Stability against breakup of charges (−3, +1, +3, −1) of masses (10, 1.5, 1, 1)

Four point charges move in continuous three-dimensional space, with H = Σ pᵢ²/2mᵢ + Σᵢ<ⱼ qᵢqⱼ/rᵢⱼ and ħ = 1. Particles 1 to 4 have charges −3, +1, +3, −1 and masses 10, 1.5, 1, 1. E is the bottom of the spectrum, at zero total momentum. Labels such as 12 name groups of particles. Is there a bound state, and by how much?

All bounds are rounded outwards (lower ones down, upper ones up). Percentages come from the printed numbers and, except the first trial function's, are rounded down.

By the HVZ theorem the continuum starts at the lowest breakup into two fragments. A trial energy proves binding only against lower bounds on those. A fragment with no attraction counts as 0, and a pair with attraction −g/r and ν = 1/mᵢ + 1/mⱼ has −g²/(2ν). Triples are bounded below by a verified local energy (Barta) or by their pairs. Upper bounds come from Gaussians or from their own breakups. Rounded outwards:
12: g = 3, ν = 23/30, energy [−5.86957, −5.86956]
13: g = 9, ν = 1.1, energy [−36.81819, −36.81818]
24: g = 1, ν = 5/3, energy −0.3
34: g = 3, ν = 2, energy −2.25
123: [−36.86592, −36.81818], not shown to be below its pair 13
124: [−5.87864, −5.86956], not shown to be below its pair 12
134: [−36.86592, −36.81818], not shown to be below its pair 13
234: [−2.25320, −2.25000], not shown to be below its pair 34

The breakups are:
fragments | their charges | energy
13 + 24 | 0, 0 | [−37.11819, −37.11818]
134 + 2 | −1, +1 | [−36.86592, −36.81818]
123 + 4 | +1, −1 | [−36.86592, −36.81818]
12 + 34 | −2, +2 | [−8.11957, −8.11956]
124 + 3 | −3, +3 | [−5.87864, −5.86956]
234 + 1 | +3, −3 | [−2.25320, −2.25000]
14 + 23 | −4, +4 | 0
The lowest is 13 + 24.

A first trial function is exp(−Σ aᵢⱼrᵢⱼ²), with a₁₂ = 0.029, a₁₃ = 19, a₂₄ = 0.098, a₃₄ = 0.0046 and the rest zero. Its kinetic energy is (3/2)Σaν ≈ (3/2)(0.029 × 23/30 + 19 × 1.1 + 0.098 × 5/3 + 0.0046 × 2) ≈ 31.6. Each ⟨1/r⟩ is √(8/(πΩ)), where Ω is the pair's resistance in a network of conductances aᵢⱼ: Ω₁₂ = 29.95, Ω₁₃ = 0.05262, Ω₁₄ = 37.07, Ω₂₃ = 29.99, Ω₂₄ = 9.807, Ω₃₄ = 37.10. The potential energy is −3 × 0.2916 − 9 × 6.957 + 3 × 0.2621 + 3 × 0.2914 − 0.5096 − 3 × 0.2620 ≈ −63.1. The total, about −31.5, is 15% short of −37.11819.

Sums of such Gaussians, with every aᵢⱼ locally optimized as a random search adds terms, under a growing cap on their widths, give in ball arithmetic the upper bounds U. Margins are relative, and rounded down.
Gaussians | U | margin below −37.11819 | seconds
1 | −31.506 | −15.2% | 0.05
3 | −36.849 | −0.726% | 0.2
8 | −37.089 | −0.0787% | 0.5
20 | −37.11676 | −0.00386% | 1.1
60 | −37.11801 | −4.85×10⁻⁴% | 2.7
200 | −37.11813 | −1.62×10⁻⁴% | 11

The best U stays 5.0×10⁻⁵ above the fragments' upper bound, with ⟨r₃₄⟩ = 110 in the last trial state. So no binding is found, though these bounds don't exclude it. A separate splitting of H into triples gives E ≥ −37.21, so the binding energy is at most 0.0919.